Moment hierarchy for the spin-1/2 Heisenberg model on the tetragonal lattice, J = (−0.4, 1)

Spins 1/2 sit on the infinite tetragonal lattice (square layers in a simple stack). Its 3D cell has one site (A), and A(1,0,0) is A shifted by (1,0,0) cells. Each cell's three bonds form two symmetry classes:
class 1, J₁ = −0.4: A–A(1,0,0), A–A(0,1,0) (in a layer, making sheets)
class 2, J₂ = 1: A–A(0,0,1) (between layers, making chains)
H = Σ J Sᵢ·Sⱼ counts each bond once, with ħ = 1. Bound the ground-state energy per site, e.

Bounds and proved ranges are rounded outwards (lower ends down, upper ends up), and a tiny safety margin can shift even round values. Gaps and percentages come from the printed numbers.

Let c₁, c₂ be the means of ⟨S·S⟩ over each class. Then e = −0.8 c₁ + c₂. Adding angular momenta shows −c₁ ≥ −1/4 on a bond and 2c₂ ≥ −1 on a two-arm star (A, A(0,0,1), A(0,0,−1)). Multiplying by 0.8 and 0.5 and summing gives e ≥ −0.7000.

Any state bounds e from above. These repeat a unit along the given cell vectors, perhaps with commuting or disjoint gates on top, so that interval arithmetic can evaluate them on the infinite lattice.
optimized unit | repeated by | e ≤
two unentangled spins | (1,0,0) (0,1,0) (0,0,2) | −0.45 + 10⁻⁶
two spins with 6 commuting gates exp(−iθSᶻSᶻ), one a bond, in local axes | (1,0,0) (0,1,0) (0,0,2) | −0.5374
one 16-site cluster | (2,−1,2) (1,2,0) (1,−1,−2) | −0.5361
one 16-site cluster joined by one 4-site gate | (2,−1,2) (1,2,0) (1,−1,−2) | −0.5418

The matrix ⟨P†Q⟩ over any list of operators is positive semidefinite in every state. A ground state averaged over symmetries keeps its energy, so entries can be equated under translations and 16 point operations, and many vanish or coincide by spin symmetries and time reversal. Optimizing over the remaining entries, or moments, is a semidefinite program, whose dual certificate is verified in interval arithmetic. The list is centred on A, with 1 included, and reach is the sum of an operator's sites' distances from the centre, in bonds. For example, with A, A(1,0,0), A(0,0,1) as sites 0 to 2, the matrix's real part, summed over components, includes
P \ Q | S₀ | S₁ | S₂ | iS₀×S₁ | iS₀×S₂
S₀ | 3/4 | c₁ | c₂ | −c₁ | −c₂
S₁ | c₁ | 3/4 | ⟨S₁·S₂⟩ | c₁ | 0
S₂ | c₂ | ⟨S₁·S₂⟩ | 3/4 | 0 | c₂
iS₀×S₁ | −c₁ | c₁ | 0 | 3/8 − (1/2)c₁ | (1/2)⟨S₁·S₂⟩
iS₀×S₂ | −c₂ | 0 | c₂ | (1/2)⟨S₁·S₂⟩ | 3/8 − (1/2)c₂

rung | operators added (how many) | moments | e ≥ | relative gap to −0.5418 | uncertified c₁, c₂ | seconds
1 | Sᵢ to reach 1 (7) | 6 | −1.3501 | 149% | 0.75, −0.75 | <0.1
2 | Sᵢ to reach 3 (63) | 49 | −1.3501 | 149% | 0.75, −0.75 | <0.1
3 | Sᵢ·Sⱼ on bonds to reach 5 (114) | 181 | −0.7364 | 36% | 0.23, −0.55 | 0.2
4 | Sᵢ×Sⱼ on bonds to reach 5 (114) | 441 | −0.5831 | 7.6% | 0.20, −0.42 | 0.8
5 | rank-2 SᵢSⱼ on bonds to reach 5 (114) | 441 | −0.5831 | 7.6% | 0.20, −0.42 | 1
6 | products of spins two steps apart to reach 2 (99) | 956 | −0.5703 | 5.3% | 0.19, −0.42 | 3
7 | three-spin products to reach 2 (60) | 1014 | −0.5670 | 4.7% | 0.19, −0.42 | 3
8 | Sᵢ to reach 4 (129); Sᵢ·Sⱼ on bonds to reach 7 (264); rank-2 SᵢSⱼ on bonds to reach 7 (264); three-spin products to reach 4 (228) | 3020 | −0.5625 | 3.8% | 0.19, −0.41 | 37
Rank 2 is the symmetric traceless part of the tensor product, and pairs two steps apart get all three products. Three-spin products live on connected triples, as Sᵢ(Sⱼ·Sₖ) and Sᵢ·(Sⱼ×Sₖ). The levels of a two-arm star require 2c₂ ≥ −1, but rungs 1, 2 and 3 have −1.50, −1.50 and −1.10. Rung 4 has −0.84.

Starting from rung 7's −0.5670, each group of operators is either dropped or extended by one shell, and the extensions' gains were used to choose rung 8:
operators | e ≥ if dropped | next reach (how many) | moments | e ≥ if extended
Sᵢ | −0.5813 | 4 (129) | 1310 | −0.5650
Sᵢ·Sⱼ on bonds | −0.5671 | 7 (264) | 1356 | −0.5669
Sᵢ×Sⱼ on bonds | −0.5782 | 7 (264) | 1684 | −0.5646
rank-2 SᵢSⱼ on bonds | −0.5670 | 7 (264) | 2026 | −0.5670
products of spins two steps apart | −0.5739 | 4 (513) | 2460 | −0.5647
three-spin products | −0.5703 | 3 (180) | 1180 | −0.5650
Dropping Sᵢ costs most, 0.0143 or 57% of that rung's gap. Adding Sᵢ·Sⱼ on bonds gained 0.6137 at first, but only 0.0001 of that is lost by dropping them now.

Rung 8 raises the −0.7000 worked out above to −0.5625, with a separate certificate that isn't printed. So −0.5625 ≤ e ≤ −0.5418, which is 0.0918 to 0.1125 below the unentangled state's −0.45. Quantum Monte Carlo on 1000 sites at temperature 1/40 gives an uncertified −0.5501 ± 0.0001, 60% of the way from the lower bound to the upper. Minimizing and maximizing a mean under rung 7 and e ≤ −0.5418 bounds it too.
symmetry-averaged mean | rung 8, uncertified | best trial state | proved range
c₁ | 0.188 | 0.187 | 0.111 to 0.236
c₂ | −0.412 | −0.392 | −0.453 to −0.353
S·S on A–A(1,1,0) (2 steps) | 0.177 | not run | 0.029 to 0.237
S·S on A–A(1,0,1) (2 steps) | −0.199 | not run | −0.264 to −0.110
S·S on A–A(1,1,1) (3 steps) | −0.184 | not run | −0.270 to −0.026
S·S on A–A(2,1,0) (3 steps) | 0.173 | not run | ≥ −0.062
S·S on A–A(2,1,1) (4 steps) | −0.177 | not run | not run

At other values of J₁, rung 7 and a state with commuting gates, its repeating unit and angles chosen afresh for each row, give these bounds, beside the rung's uncertified means:
J₁ | e ≥ | e ≤ | relative gap | c₁ | c₂ | S·S on A–A(1,1,0)
−1 | −0.8263 | −0.7988 | 3.4% | 0.23 | −0.36 | 0.23
−0.8 | −0.7352 | −0.7074 | 3.9% | 0.22 | −0.38 | 0.22
−0.6 | −0.6476 | −0.6196 | 4.5% | 0.21 | −0.39 | 0.20
−0.2 | −0.5002 | −0.4643 | 7.7% | 0.14 | −0.44 | 0.13
0 | −0.4615 | −0.4045 | 14% | 0.00 | −0.46 | −0.0003
0.4 | −0.5888 | −0.5558 | 5.9% | −0.24 | −0.40 | 0.18